Lehmann's bounds on two ¹A₁ levels of two electrons on charges 3/2, 3/2, 3/2 and 1 (regular tetrahedron, R = 1.5 bohr)

Two electrons move in the continuum around fixed point charges: X(1), X(2), X(3) and X(4) form a regular tetrahedron of edge R, where R = 1.5. In atomic units Ĥ = h₁ + h₂ + 1/r₁₂, with h = −∇²/2 − (3/2)/r_X(1) − (3/2)/r_X(2) − (3/2)/r_X(3) − 1/r_X(4). Energies omit the Coulomb energy among the centres, 3·(3/2)/1.5 + 3·(9/4)/1.5 = 7.5. The point group is C3v, with X(1) at (0.43, 0.75, −0.22), X(2) at (0.43, −0.75, −0.22), X(3) at (−0.87, 0, −0.22) and X(4) at (0, 0, 1.00). In the sector ¹A₁ (totally symmetric), the levels are E₀ ≤ E₁ ≤ …, with each multiplet counted once. Enclose the lowest few together.

Energy bounds are rounded outwards (lower ones and ρ down, upper ones up), and certified gaps are rounded up. The height above E₀ and its percentage come from the printed bounds.

The states of h below −0.74 are counted by the eigenvalues above 1 of its Birman–Schwinger kernel. Expanding that in 1540 Sturmians, with a bound on the rest, shows that eigenvalue number 30 is at most 0.944, so there are only 29: 10×a₁ + 9×e + a₂. Gaussian orbitals |i⟩ approximate those, and 2×a₁ + 2×e more allow for correlation. Bounds on their residuals prove h ≥ Σ eᵢ|i⟩⟨i| − 0.74(1 − P), where P projects on all 35. These are the main ones used below, with their radius about the centre of charge, their mean inverse distance from each kind of centre (which shows where they sit) and their e:

orbital | √⟨r²⟩ | ⟨1/r_X(1)⟩ | ⟨1/r_X(4)⟩ | e
1a₁ | 1.01 | 1.07 | 0.86 | −4.375
1e | 1.33 | 1.02 | 0.65 | −3.095
2a₁ | 1.45 | 0.70 | 1.24 | −2.747
3a₁ | 2.28 | 0.55 | 0.51 | −1.900
4a₁ | 2.1 | 0.57 | 0.64 | −1.659
5a₁ | 3.1 | 0.39 | 0.50 | −1.327

Without repulsion a configuration has its bare energy, the sum of its e. A state with an electron outside P is only known to lie above −4.375 − 0.74 = −5.115, a ceiling on every bound from these orbitals. Bazley's projection restores part of the repulsion: by Cauchy–Schwarz, 1/r₁₂ is at least the operator that is (Q r₁₂ Q)⁻¹ on a set Q of configurations and 0 elsewhere, so that replacement lowers every level.

Alone in Q, a configuration is lifted by 1/⟨r₁₂⟩, which is less than its true ⟨1/r₁₂⟩, while the others stay at their bare energies. The lowest few are:

sector | configuration | bare | ⟨r₁₂⟩ | bare + 1/⟨r₁₂⟩ | ⟨1/r₁₂⟩
¹A₁ | (1a₁)² | −4.375 − 4.375 = −8.750 | 1.315 | −7.99 | 0.975
¹A₁ | 1a₁ 2a₁ | −4.375 − 2.747 = −7.122 | 1.492 | −6.45 | 0.865
¹A₁ | 1a₁ 3a₁ | −4.375 − 1.900 = −6.275 | 2.285 | −5.84 | 0.609
¹A₁ | (1e)² | −3.095 − 3.095 = −6.190 | 1.581 | −5.56 | 0.931
¹A₁ | 1a₁ 4a₁ | −4.375 − 1.659 = −6.034 | 2.154 | −5.57 | 0.588
¹A₁ | 1a₁ 5a₁ | −4.375 − 1.327 = −5.702 | 3.084 | −5.38 | 0.425
¹A₁ | (2a₁)² | −2.747 − 2.747 = −5.494 | 1.778 | −4.93 | 0.780

That projection supplies a ρ ≤ Eₙ. Take the lowest n Ritz functions ψ of K correlated Gaussians, with upper bounds λ and residuals r = (Ĥ − λ)ψ. If their matrix of (Ĥ − x)(Ĥ − ρ) has k negative eigenvalues, then at least k levels lie between x and ρ, so Eₙ₋ₖ > x. That is Lehmann's bound. Even with half its kinetic energy, h is certified to stay above −5.5. So with T the electrons' kinetic energy and any s > 0, Ĥ + c ≥ (T + s)/2 for c = 11 + s/2. Dividing the product by Ĥ + c gives a weighted bound, in which (ρ + c)μ takes the place of ‖r‖² when x is near λ, for a certified μ ≥ 2⟨r|(T + s)⁻¹|r⟩. For comparison, "one by one" estimates the gap from applying that to single functions from the top down, each taking as its ρ the better of the result for the level above and Bazley's bound on it.

¹A₁ has 12·13/2 (a₁⊗a₁) + 11·12/2 (e⊗e) + 1·2/2 (a₂⊗a₂) = 145 configurations. With Q made from the lowest orbitals:

orbitals | size of Q | E₀ ≥ | E₁ ≥ | E₂ ≥
1 | 1 | −7.990 | −7.122 | −6.275
3 | 2 | −7.959 | −7.122 | −6.275
4 | 4 | −7.950 | −6.446 | −6.275
5 | 7 | −7.931 | −6.446 | −6.034
8 | 13 | −7.929 | −6.436 | −5.811
13 | 25 | −7.923 | −6.411 | −5.800
18 | 44 | −7.917 | −6.410 | −5.786
29 | 101 | −7.914 | −6.401 | −5.783
32 | 122 | −7.897 | −6.400 | −5.761
35 | 145 | −7.894 | −6.389 | −5.761

Take n = 2, ρ = −5.761, s = 2 and c = 12. In brackets is each Ritz value's gap to its weighted lower bound, with both rounded outwards:

K | λ₀ | λ₁ | seconds
4 | −7.777 (0.438) | −6.242 (1.533) | 0.5
8 | −7.826 (0.150) | −6.305 (0.672) | 1.1
16 | −7.842 (0.040) | −6.328 (0.201) | 2.4
32 | −7.8471 (0.0076) | −6.335 (0.045) | 6.2
64 | −7.8479 (0.0014) | −6.3367 (0.0073) | 19
128 | −7.84806 (0.00021) | −6.3369 (0.0013) | 56

At K = 128, the certified gaps compare with the estimates from the matrix's diagonal alone:

level | ‖r‖²/(ρ − λ) | unweighted gap | μ(ρ + c)/(ρ − λ) | weighted gap | one by one
E₀ | 0.173/2.08706 ≈ 0.083 | 0.084 | 6.47×10⁻⁵·6.239/2.08706 ≈ 0.00019 | 0.00021 | 0.00024
E₁ | 0.142/0.5759 ≈ 0.25 | 0.25 | 0.000109·6.239/0.5759 ≈ 0.0012 | 0.0013 | 0.0012

level | leading configurations (uncertified) | best enclosure | height above E₀
E₀ | (1a₁)² 97% | [−7.84827, −7.84806] | —
E₁ | 1a₁ 2a₁ 95% | [−6.3382, −6.3369] | [1.50986, 1.51137] (±0.050%)